A triangle in the magnetic field B = 4

The vertices are (0, 0), (7, 0) and (0, 2). Bound the lowest eigenvalue λ₁ of the continuum (−i∇ − A)², with curl A = B and hard walls.

Bounds, including that on |A|, are rounded outwards (lower ones down, upper ones up). Percentages come from the printed bounds.

The flux is 4×7/2π = 4.46 quanta. Take A = B(−0.1x − 0.9y + 0.9, 0.1x + 0.1y − 0.1).

corner | A/B | squared
(0, 0) | (0.9, −0.1) | 0.82
(7, 0) | (0.2, 0.6) | 0.4
(0, 2) | (−0.9, 0.1) | 0.82

So |A| ≤ 0.906B, and by the triangle inequality no √λₙ moves faster than 0.906 per unit of B. If the bound so carried for level n exceeds Ritz value n − 1, Lehmann–Goerisch restores tight lower bounds below n. Each step thus spends at least one level. At B = 0, where Lehmann–Goerisch starts the chain from Liu's bound on a higher level, 5.0620 ≤ λ₁ ≤ 5.0621. Each row carries one bound to the next field, checks it against the Ritz value below it, and encloses λ₁ there.

at the old B | new B | carried bound | Ritz | λ₁
λ₃₀ ≥ 69.81 | 0.02 | (√69.81 − 0.01812)² ≥ 69.50 | λ₂₉ ≤ 68.70 | 5.062 to 5.063
λ₂₆ ≥ 63.67 | 0.04 | (√63.67 − 0.01812)² ≥ 63.38 | λ₂₅ ≤ 60.69 | 5.062 to 5.063
λ₂₅ ≥ 59.87 | 0.06 | (√59.87 − 0.01812)² ≥ 59.58 | λ₂₄ ≤ 57.97 | 5.062 to 5.063
λ₂₃ ≥ 56.44 | 0.08 | (√56.44 − 0.01812)² ≥ 56.16 | λ₂₂ ≤ 54.08 | 5.062 to 5.063
λ₂₁ ≥ 52.83 | 0.2 | (√52.83 − 0.10872)² ≥ 51.26 | λ₂₀ ≤ 50.34 | 5.064 to 5.065
λ₁₉ ≥ 49.05 | 0.38 | (√49.05 − 0.16308)² ≥ 46.79 | λ₁₈ ≤ 46.17 | 5.071 to 5.072
λ₁₈ ≥ 45.72 | 0.48 | (√45.72 − 0.0906)² ≥ 44.50 | λ₁₇ ≤ 43.92 | 5.076 to 5.077
λ₁₇ ≥ 43.62 | 0.62 | (√43.62 − 0.12684)² ≥ 41.96 | λ₁₆ ≤ 41.28 | 5.086 to 5.087
λ₁₆ ≥ 40.92 | 0.7 | (√40.92 − 0.07248)² ≥ 39.99 | λ₁₅ ≤ 39.51 | 5.092 to 5.093
λ₁₅ ≥ 39.24 | 0.8 | (√39.24 − 0.0906)² ≥ 38.11 | λ₁₄ ≤ 37.82 | 5.101 to 5.102
λ₁₄ ≥ 37.57 | 1.1 | (√37.57 − 0.2718)² ≥ 34.31 | λ₁₃ ≤ 34.05 | 5.137 to 5.138
λ₁₃ ≥ 33.84 | 1.2 | (√33.84 − 0.0906)² ≥ 32.79 | λ₁₂ ≤ 32.47 | 5.151 to 5.152
λ₁₁ ≥ 31.82 | 1.54 | (√31.82 − 0.30804)² ≥ 28.43 | λ₁₀ ≤ 28.21 | 5.209 to 5.210
λ₁₀ ≥ 28.13 | 1.7 | (√28.13 − 0.14496)² ≥ 26.61 | λ₉ ≤ 26.47 | 5.241 to 5.242
λ₉ ≥ 26.35 | 2.02 | (√26.35 − 0.28992)² ≥ 23.45 | λ₈ ≤ 23.19 | 5.314 to 5.315
λ₈ ≥ 23.15 | 2.2 | (√23.15 − 0.16308)² ≥ 21.60 | λ₇ ≤ 21.44 | 5.361 to 5.362
λ₇ ≥ 21.39 | 2.54 | (√21.39 − 0.30804)² ≥ 18.63 | λ₆ ≤ 18.43 | 5.459 to 5.460
λ₆ ≥ 18.40 | 2.72 | (√18.40 − 0.16308)² ≥ 17.02 | λ₅ ≤ 16.90 | 5.517 to 5.518
λ₅ ≥ 16.87 | 3.12 | (√16.87 − 0.3624)² ≥ 14.02 | λ₄ ≤ 13.97 | 5.658 to 5.659
λ₄ ≥ 13.94 | 3.58 | (√13.94 − 0.41676)² ≥ 11.00 | λ₃ ≤ 10.89 | 5.842 to 5.843
λ₃ ≥ 10.88 | 4 | (√10.88 − 0.38052)² ≥ 8.514 | λ₂ ≤ 8.281 | 6.03118 to 6.03121

After 21 steps with 726 quintic functions (11 s), 6.03118 ≤ λ₁ ≤ 6.03121, a width of 0.0031% of the magnetic shift, which is about 6.03121 − 5.0620 = 0.96921. Also 8.280 ≤ λ₂ ≤ 8.281. The Landau bound λ₁ ≥ B reaches 66% of λ₁, and the diamagnetic bound, which is the field-free 5.0620, reaches 84%. Uncertified, the field-free state has the position covariance C ≈ [0.309, −0.0352; −0.0352, 0.0897], so its shift B² det C/tr C ≈ 1.06 in the best linear gauge is 1.09 times the true one.